The magnetization curve of the spin-½ Heisenberg chain of edge-sharing pentagons

Each cell n ∈ ℤ has spins aₙ, bₙ and cₙ of length ½ (ħ = 1), and

H = H₀ − h Sᶻ_total, with H₀ = Σₙ [aₙ·bₙ₊₁ + 0.5 (bₙ·cₙ + cₙ·aₙ₊₁ + aₙ·bₙ)].

Bound M, the ground state's Sᶻ per cell, for h ≥ 0.

Bounds on energies, M and h are rounded outwards (lower ones down, upper ones up). Widths come from the printed bounds.

Let e(h) be the ground-state energy per cell. At h = 1, the translates of

K = a₂·b₃ + 0.3 b₂·c₂ + 0.2 b₃·c₃ + 0.2 c₁·a₂ + 0.3 c₂·a₃ + 0.25 a₂·b₂ + 0.25 a₃·b₃ − 0.8 aᶻ₂ − 0.2 aᶻ₃ − 0.2 bᶻ₂ − 0.8 bᶻ₃ − 0.1 cᶻ₁ − 0.8 cᶻ₂ − 0.1 cᶻ₃

add up to H. The lowest sectors of K begin at −1.294 for total Sᶻ = −½ (35 states), −1.361 for ½ (35), −1.381 for 3/2 (21) and −1.359 for 5/2 (7). So e(1) ≥ −1.381.

Below, L ≤ e comes in the same way from clusters of up to ten spins, with the best added operator that cancels between translates. These are separate certificates, which are not printed, and L(1) = −1.3409 improves on the bound from K. A matrix-product state with ⟨H₀⟩ ≤ ε and magnetization m (both rounded safely) gives e ≤ U = ε − hm, rounded up. Reversing all spins shows that M ≥ 0 for h > 0. A ground state at h is a trial state at h′, so (h′ − h)M ≤ U(h) − L(h′), and the best h′ on each side gives the last column. A cluster certificate proves M = 1.5 for h > 1.751.

h | ε | m | U | L | proved M
0 | −0.946 | 0 | −0.946 | −0.981 | within ±0.23
0.2 | −0.9272 | 0.1816 | −0.9635 | −0.991 | 0 to 0.40
0.4 | −0.8357 | 0.5 | −1.0357 | −1.0417 | 0.22 to 0.51
0.6 | −0.8357 | 0.5 | −1.1357 | −1.1409 | 0.470 to 0.513
0.8 | −0.8357 | 0.5 | −1.2357 | −1.2404 | 0.485 to 0.526
1 | −0.8357 | 0.5 | −1.3357 | −1.3409 | 0.49 to 0.66
1.2 | −0.5459 | 0.7615 | −1.4597 | −1.4672 | 0.59 to 0.88
1.4 | −0.3576 | 0.9066 | −1.6268 | −1.6347 | 0.79 to 1.02
1.6 | −0.1131 | 1.069 | −1.8235 | −1.83 | 0.94 to 1.26
1.8 | 0.625 | 1.5 | −2.075 | −2.075 | 1.5

The trial energy −0.8357 − 0.5h exceeds L(0.4) by at most 0.006 and L(1) by at most 0.0052, so 0.5 − 0.006/(h − 0.4) ≤ M ≤ 0.5 + 0.0052/(1 − h) in between. For 0.55 ≤ h ≤ 0.85, this keeps M within 0.460 to 0.535, where 1/2 is 1/3 of saturation. The trial state at h = 0.4 has, averaged over n, ⟨aᶻₙ⟩ = 0.028, ⟨bᶻₙ⟩ = 0.028, ⟨cᶻₙ⟩ = 0.444, ⟨aₙ·bₙ₊₁⟩ = −0.666, ⟨bₙ·cₙ⟩ = −0.116, ⟨cₙ·aₙ₊₁⟩ = −0.116 and ⟨aₙ·bₙ⟩ = −0.107.

At h = 0.8, the rows 0.4 and 1 give (−1.0417 + 1.2357)/0.4 ≤ M ≤ (−1.2357 + 1.3409)/0.2. That interval depends on the cluster (a run of sites in the order a₁, b₁, c₁, a₂, …) as follows. The row c₁…c₃ beats the −1.381 of K on the same cluster, because K has only simple weights and no other added operator.

best of up to three clusters of each length, by the sum of both L | L(0.4) | L(1) | M(0.8) | width, as a part of saturation | time
a₁…b₂ | −1.288 | −1.438 | 0 to 1.02 | 68% | 0.1 s
a₁…c₂ | −1.211 | −1.402 | 0.06 to 0.84 | 52% | 0.2 s
c₁…c₃ | −1.063 | −1.371 | 0.43 to 0.68 | 17% | 0.3 s
b₁…c₃ | −1.056 | −1.362 | 0.44 to 0.64 | 13% | 0.6 s
a₁…c₃ | −1.054 | −1.354 | 0.45 to 0.60 | 10% | 2 s
first table (up to 10 spins) | −1.0417 | −1.3409 | 0.485 to 0.526 | 2.7% | 11 s

The rounded table can't prove an exactly flat plateau, but it limits how wide one can be. A state of magnetization M has ⟨H₀⟩ ≥ L + hM for every row of the first table. To be a ground state it must lie at or below every trial energy, which is possible only between the fields listed here for chosen values of M.

M | ⟨H₀⟩ ≥ | lowest h | highest h
0 | −0.981 | 0 | (−0.8357 + 0.981)/0.5 ≤ 0.30
1/2 | −0.8404 | (−0.8404 + 0.9272)/(0.5 − 0.1816) ≥ 0.27 | (−0.5459 + 0.8404)/(0.7615 − 0.5) ≤ 1.13
1 | −0.23 | (−0.23 + 0.3576)/(1 − 0.9066) ≥ 1.36 | (−0.1131 + 0.23)/(1.069 − 1) ≤ 1.70